Exactly solvable pieces for the spin-3/2 Heisenberg model on a six-coordinated hexagonal net, J = (1, −1)

Spins 3/2 sit on an infinite six-coordinated hexagonal net. Its 3D cell has three sites (A1 to A3), and A2(0,−1,0) is A2 shifted by (0,−1,0) cells. Each cell's nine bonds form two symmetry classes:
class 1, J₁ = 1: A1–A2, A1–A2(0,−1,0), A1–A3, A1–A3(−1,−1,0), A2–A3(0,0,−1), A2–A3(−1,0,−1) (making a connected net)
class 2, J₂ = −1: A1–A1(1,1,0), A2–A2(0,1,0), A3–A3(1,0,0) (making chains)
H = Σ J Sᵢ·Sⱼ counts each bond once, with ħ = 1. Bound the ground-state energy per site, e.

Decimal bounds are rounded outwards (lower ones down, upper ones up). Gaps and percentages come from the printed numbers.

Let cₖ be the mean of ⟨S·S⟩ over class k. The classes have 2 and 1 bonds per site, so e = 2c₁ − c₂. An operator inequality on a small piece, averaged over its symmetry copies, constrains c₁ and c₂ in any state. Minimizing e under such constraints gives a lower bound. A piece's sites are numbered as listed, and a sum of spins shares its letter with its quantum number.

Single bonds allow −15/4 ≤ c₁, c₂ ≤ 9/4, so e ≥ −39/4, with the optimum c = (−15/4, 9/4).

Stars.
(a) On the four-arm star {A1, A2, A3, A2(0,−1,0), A3(−1,−1,0)}, K = S₂+S₃+S₄+S₅ and T = S₁+K give S₁·K = (1/2)T(T+1) − (1/2)K(K+1) − 15/8, with minimum −21/2 at (K, T) = (6, 9/2) (next −9 at (5, 7/2), then −15/2 at (4, 5/2)). Its four bonds of class 1 give 4c₁ ≥ −21/2, which the last optimum's −15 violates.
By c₂ ≤ 9/4 and (a), e = (−c₂) + (1/2)(4c₁) ≥ −9/4 − 21/4 = −15/2, now at c = (−21/8, 9/4).

Simplices gain nothing, as c = (−21/8, 9/4) still satisfies the one inequality kept for these pieces: 2c₁ + c₂ ≥ −21/4, from equal weights on the triangle {A1, A2, A2(0,−1,0)}.

Pieces with weighted inner bonds.
(b) On the 5-site piece {A1, A3, A3(−1,−1,0), A2, A2(0,−1,0)}, K = S₄+S₅, L = S₂+S₃+K and T = S₁+L give 2S₁·L + S₄·S₅ = T(T+1) − L(L+1) + (1/2)K(K+1) − 15/2, with minimum −75/4 at (K, L, T) = (2, 5, 7/2) and (3, 6, 9/2) (next −71/4 at (1, 4, 5/2)). Its bonds 1–2, 1–3, 1–4, 1–5 (class 1) and 4–5 (class 2), counted with their weights, give 8c₁ + c₂ ≥ −75/4, which the last optimum's −75/4 just meets.
They gain nothing, as c = (−21/8, 9/4) still satisfies all 77 inequalities kept for these pieces. The others aren't listed here.

Trial states give upper bounds.
Put A2 and A3 down and A1 up, reversing with each step along the third axis. Then 6 of 6 and 0 of 3 bonds are antiparallel, so c = (−9/4, 9/4) and e ≤ −27/4 = −6.75.
On each antiparallel bond, with i up and j down, now apply exp(−2iθ SˣᵢSʸⱼ), and write s = sin θ, u = cos θ. These gates commute, and a partner of spin S shortens a site's mean spin by u^(2S). Summing 2S over a site's partners gives m = 12. With g = uᵐ⁻¹, a gated bond's ⟨S·S⟩ is multiplied by gᵢgⱼ + s(gᵢ + gⱼ), and any other's by u^(2S) for each partner that its ends don't share:
  c₁ = −(9/4)u²² − (9/2)su¹¹
  c₂ = (9/4)u¹⁸
At s = 0.06, c ≈ (−2.4272, 2.1781) and e ≤ −7.0325.

Each row keeps the pieces above it, except in the last column. Gaps run from the exact fractions above to the −7.0325 of the gated state, relative to its magnitude.
pieces added | inequalities kept for these pieces (the strongest for each left side) | e ≥ | gap | e ≥ from these and single bonds
single bonds | 4 | −9.7500 | 39% | −9.7500
stars | 6 | −7.5000 | 6.6% | −7.5000
simplices | 1 | −7.5000 | 6.6% | −9.7500
pieces with weighted inner bonds | 77 | −7.5000 | 6.6% | −7.5000
The last column also rests on:
  for pieces with weighted inner bonds, e = (5/4)(−c₂) + (1/4)(8c₁ + c₂) ≥ −45/16 − 75/16 = −15/2
Of the inequalities kept in all rows together, 81 aren't printed above, as no bound in the table needs them.

So −7.5000 ≤ e ≤ −7.0325. The gated state leaves slack 0.0719 in c₂ ≤ 9/4 and 0.7912 in (a). Multiplied by 1 and 1/2, that is 15% and 85% of the gap of 0.4675. With e ≤ −7.0325, single bonds and the lettered inequalities force −2.625 ≤ c₁ ≤ −2.391; c₂ ≥ 1.876. Separable pairs have c₁ ≥ −9/4, so there are entangled bonds in class 1.